Ground-state bootstrap of coupled anharmonic modes

On the whole of ℝ², with ħ = 1, H = ½(p_x² + p_y²) + V and
  V = −0.5x² + x⁴ + 0.5y² + 0.5y⁴ − 0.5x²y².
Bound the ground energy E₀ on both sides.

Bounds, including derived ones, are rounded outwards (lower ones down, upper ones up). Widths, growth factors and percentages come from the printed numbers, and keep two significant digits.

The ground state is invariant under y → −y and x → −x. The partial derivatives of V are
  V_x = 4x³ − xy² − x
  V_y = −x²y + 2y³ + y
Stationarity, ⟨[H, O]⟩ = 0, gives
  O = xp_x: ⟨p_x²⟩ = 4⟨x⁴⟩ − ⟨x²y²⟩ − ⟨x²⟩
  O = yp_y: ⟨p_y²⟩ = −⟨x²y²⟩ + 2⟨y⁴⟩ + ⟨y²⟩
So E₀ = ⟨ε⟩, with ε = 3x⁴ − 1.5x²y² + 1.5y⁴ − x² + y².

Every state has ⟨O†O⟩ ≥ 0, and the ground state also has ⟨O†[H, O]⟩ ≥ 0, as O cannot lower its energy. For O = ∂_x + W, with a polynomial W, these are ⟨P⟩ ≥ 0 and ⟨N⟩ ≥ 0, where
  P = xV_x + W² − W_x, N = ½V_xx − 2WV_x + 0.5|∇W|², and likewise in the other variables.

From below:
  O = ∂_x + 0.9x: P₁ = 4x⁴ − x²y² − 0.19x² − 0.9
  O = ∂_y + 1.1y: P₂ = −x²y² + 2y⁴ + 2.21y² − 1.1
  ε − 0.5P₁ − 0.5P₂ = x⁴ − 0.5x²y² + 0.5y⁴ − 0.905x² − 0.105y² + 1
This equals 0.72 + vᵀGv, where the positive pivots of G's Gaussian elimination show that it is a sum of squares:
  v = (y², x², 1), G = [0.5, −0.25, −0.0525; −0.25, 1, −0.4525; −0.0525, −0.4525, 0.28], pivots ≈ 0.50, 0.88, 0.013
Hence E₀ ≥ 0.72.

From above:
  O = ∂_x + 2.9x: N₃ = −23.2x⁴ + 5.8x²y² + 11.8x² − 0.5y² + 3.705
  O = ∂_y + 2.1y: N₄ = 4.2x²y² − 8.4y⁴ − 0.5x² − 1.2y² + 2.705
  −ε − 0.16N₃ − 0.28N₄ = 0.712x⁴ − 0.604x²y² + 0.852y⁴ − 0.748x² − 0.584y² − 1.3502
This equals −1.85 + vᵀGv:
  v = (y², x², 1), G = [0.852, −0.302, −0.292; −0.302, 0.712, −0.374; −0.292, −0.374, 0.4998], pivots ≈ 0.85, 0.60, 0.023
Hence E₀ ≤ 1.85.

From below:
  O = ∂_x + 0.77x + 0.73x³ − 0.2xy²: P₅ = 0.5329x⁶ − 0.292x⁴y² + 0.04x²y⁴ + 5.1242x⁴ − 1.308x²y² − 2.5971x² + 0.2y² − 0.77
  O = ∂_x + 0.77x + 0.73x³ − 0.21xy²: N₆ = −5.84x⁶ + 3.14x⁴y² − 0.42x²y⁴ − 2.30195x⁴ + 0.7483x²y² + 0.02205y⁴ + 9.2263x² − 0.6617y² − 0.20355
  O = ∂_y + 1.2y − 0.2x²y + 0.39y³: P₇ = 0.04x⁴y² − 0.156x²y⁴ + 0.1521y⁶ − 1.48x²y² + 2.936y⁴ + 0.2x² + 1.27y² − 1.2
  O = ∂_y + 1.2y − 0.2x²y + 0.39y³: N₈ = −0.4x⁴y² + 1.58x²y⁴ − 1.56y⁶ + 0.02x⁴ + 2.646x²y² − 4.89555y⁴ − 0.74x² + 2.004y² + 1.22
  ε − 0.609P₅ − 0.0556N₆ − 0.618P₇ − 0.0634N₈ = 0.0001679x⁶ + 0.003884x⁴y² − 0.004772x²y⁴ + 0.0049062y⁶ + 0.00608262x⁴ + 0.00185012x²y² − 0.00529611y⁴ − 0.00803238x² + 0.00307692y² + 1.14449938
This equals 1.1413 + 0.0001679x⁶ + Σ vᵀGv:
  v = (x², 1), G = [0.00608262, −0.00401619; −0.00401619, 0.00319938], pivots ≈ 0.0061, 5.5×10⁻⁴
  v = (y³, x²y, y), G = [0.0049062, −0.002386, −0.002648055; −0.002386, 0.003884, 0.00092506; −0.002648055, 0.00092506, 0.00307692], pivots ≈ 0.0049, 0.0027, 0.0016
Hence E₀ ≥ 1.1413.

Give weight 1 to x and y and weight 2 to each momentum. Both conditions, for all O up to a total weight, and stationarity, for products of two such O, form a semidefinite program in the moments. Its least and greatest ⟨H⟩ bound E₀, and its duals are checked exactly. The width between the bounds is relative to the zero-point energy, E₀ − min V ≈ 1.22.

constraints | free moments | lower | upper | width | seconds
⟨V⟩ with position moments only | 5 | −0.0626 | none | — | 0.03
weight 2, without ⟨O†[H, O]⟩ ≥ 0 | 5 | 0.73 | none | — | 0.03
weight 2 (8 operators) | 5 | 0.73 | 1.83 | 0.90 | 0.06
weight 3 (16 operators) | 10 | 1.1510 | 1.222 | 0.058 | 0.08
weight 4 (30 operators) | 16 | 1.157016 | 1.1588 | 0.0015 | 0.1
weight 5 (50 operators) | 25 | 1.15706474 | 1.1570696 | 4.0×10⁻⁶ | 0.3
weight 6 (80 operators) | 35 | 1.15706500 | 1.15706505 | 4.1×10⁻⁸ | 0.8

Trial states give E₀ ≤ 1.1584 (Hartree product) and E₀ ≤ 1.15706501 (44 oscillator states a variable). The bootstrap's upper bound passes the first at weight 5.

With constraints left out at weight 4, each bound's distance from the opposite end of the best interval, [1.15706500, 1.15706501], grows by the factor in brackets:

restriction | lower | upper
no product of two momenta | 1.15671 (×7.2) | 1.1590 (×1.1)
no O above weight 2 mixes variables | 1.1550 (×42) | 1.169 (×6.9)
⟨O†[H, O]⟩ ≥ 0 only to weight 3, stationarity kept | 1.1510 (×120) | 1.222 (×37)
⟨O†O⟩ only to weight 3 | 1.1513 (×120) | 1.186 (×17)
no O of weight 4 acts on x | 1.1520 (×100) | 1.212 (×32)

The same constraints bound other means. The further columns are uncertified.

mean of | certified at weight 4 | a loose optimum at weight 2, without ⟨O†[H, O]⟩ ≥ 0 | Hartree product state
x² | [0.3414, 0.3445] | 0.56 | 0.34
y² | [0.32292, 0.32360] | 0.44 | 0.32
x²y² | [0.1154, 0.1170] | 0.24 | 0.11
x⁴ | [0.3055, 0.3068] | 0.31 | 0.30
p_x² | [0.7649, 0.7667] | 0.45 | 0.77

The covariance of x² and y² is in [0.0039, 0.0068], so they are correlated. O = x − 0.1x³ + 0.03xy² has zero mean, ⟨O[H, O]⟩ ≤ 0.4204 and ⟨O²⟩ ≥ 0.2907, so E₁ − E₀ ≤ 1.447 (diagonalization gives 1.428). A Gaussian with variances 0.32 and 0.31 gives E₀ ≤ 1.1907, above the best upper bound by 2.8% of the zero-point energy.